Closed-walk bounds for the Γ-matrix Kitaev model on the trellis lattice, K = (3, 2, 1)

Spins 3/2, each with five anticommuting Hermitian matrices Γ that square to 1, sit on the infinite trellis lattice (3³.4²). Its 2D cell has two sites (A1, A2), and A1(1,0) is A1 shifted by (1,0) cells. Each cell's five bonds form three symmetry classes:
class 1, K₁ = 3: A1–A1(1,0), A2–A2(1,0) (making chains)
class 2, K₂ = 2: A1–A2, A1–A2(1,0) (making chains)
class 3, K₃ = 1: A1–A2(0,1) (making dimers)
A site uses a different Γ for each of its bonds in H = Σ K ΓᵢΓⱼ. Bound the ground-state energy per site, e, without assuming a flux sector.

Bounds are rounded outwards (lower ones down, upper ones up), and any percentage after “over” down. Gaps come from the printed bounds.

Kitaev's mapping turns H into free Majorana fermions with conserved bond signs uᵢⱼ = −uⱼᵢ = ±1. For the best signs, e = −⟨|ε|⟩/2, averaged over the eigenvalues ε of Mᵢⱼ = iKuᵢⱼ. Row sums show |ε| ≤ 11. The moments μₙ = ⟨εⁿ⟩ count closed walks, and odd loops cancel against their reverses. Let w₁, w₂, w₃, w₄, w₅, w₆ be the mean product of iu around these loops, from −1 (π flux) to 1:
w₁: A1–A2–A2(1,0)–A1(1,0), two squares a cell
w₂: A1–A1(1,0)–A2(1,1)–A2(0,1), one square a cell
w₃: A1–A2–A2(1,0)–A2(2,0)–A1(2,0)–A1(1,0), two hexagons a cell
w₄: A1–A2–A2(1,0)–A1(1,0)–A2(1,1)–A2(0,1), four hexagons a cell
w₅: A1–A1(1,0)–A1(2,0)–A2(2,1)–A2(1,1)–A2(0,1), one hexagon a cell
w₆: A1–A2(1,0)–A1(1,0)–A2(1,1)–A1(0,1)–A2(0,1), one hexagon a cell
With ΣK² = 27 at A1,
  μ₂ = 27
  μ₄ = 1263 + 288w₁ + 36w₂
  μ₆ = 69135 + 33696w₁ + 4752w₂ + 3888w₃ + 864w₄ + 486w₅ + 96w₆
  μ₈ = 4092579 + 3029184w₁ + 475200w₂ + 590976w₃ + 160128w₄ + 81000w₅ + 16128w₆ + 253512v
where −1 ≤ v ≤ 1 averages the 58 further loops a cell that 8 steps can trace.

Cauchy–Schwarz gives e ≥ −√μ₂/2 ≥ −2.5981. An even polynomial that touches t = |ε| from above at 4 and 6 uses more:
  71424 + 9328t² − 128t⁴ + t⁶ − 48000t = (t − 4)²(t − 6)²(124 + 20t + t²) ≥ 0.
Averaging gives 48000⟨|ε|⟩ ≤ 230751 − 3168w₁ + 144w₂ + 3888w₃ + 864w₄ + 486w₅ + 96w₆, which is at most 239397, at w₁ = −1, w₂ = 1, w₃ = 1, w₄ = 1, w₅ = 1 and w₆ = 1. So e ≥ −79799/32000 > −2.4938.

For a trial sector, take u = 1 along each bond as listed, but −1 on A1–A1(1,0) and A1–A2, repeated in every cell. Then w₁ = −1, w₂ = −1, w₃ = 1, w₄ = 1, w₅ = 1 and w₆ = 1, and this sector has μ₄ = 939 and μ₆ = 36021. Hölder's inequality gives e ≤ −√(μ₂³/μ₄)/2 ≤ −2.2891, and polynomials under |ε| of degree 8 and 60 give −2.4085 and −2.4608. An uncertified band sum is −2.4609.

Any even polynomial above |ε| on [0, 11] bounds e from below once every loop is given its worst flux. A linear program picks one of each degree, and Sturm's theorem checks it. The last two columns describe the uncertified optimum, and like the gap they use the loop relations.
degree | loop types | e ≥ | with loop relations | relative gap to −2.4608 | touches at t | w₁, w₂, w₃, w₄
2 | 0 | −2.5981 | −2.5981 | 5.6% | 5.2 | –
4 | 2 | −2.5582 | −2.5582 | 4.0% | 5.0, 11.0 | −1, −1
6 | 6 | −2.4873 | −2.4864 | 1.0% | 3.3, 6.3 | −1, −1, 1, 1
8 | 27 | −2.4873 | −2.4824 | 0.88% | 3.1, 6.2, 11.0 | −1, −1, 1, 1
10 | 150 | −2.4873 | −2.4708 | 0.41% | 2.6, 5.6, 7.2 | −0.99, −0.99, 1, 1
Loops of types 1 and 2 merge into one of type 4, whose sign is their product. That relation requires −w₁ + w₂ + w₄ ≤ 1. Without the relations, the optimum at degree 6 has w₁ = −1, w₂ = −0.56 and w₄ = 1, which makes the left side 1.44.

The best lower bound is the table's entry for degree 10 with loop relations, from a separate polynomial that isn't printed. So −2.4708 ≤ e ≤ −2.4608. At degree 10 with the loop relations, w₁ ≥ −0.86 would force e ≥ −2.4599, so over 93% of those squares have π flux; and w₂ ≥ −0.3 would force e ≥ −2.4606, so over 65% of those squares have π flux; and w₃ ≤ 0.83 would force e ≥ −2.4604, so over 91% of those hexagons have zero flux. Only w₁, w₂ and w₃ were tested in this way.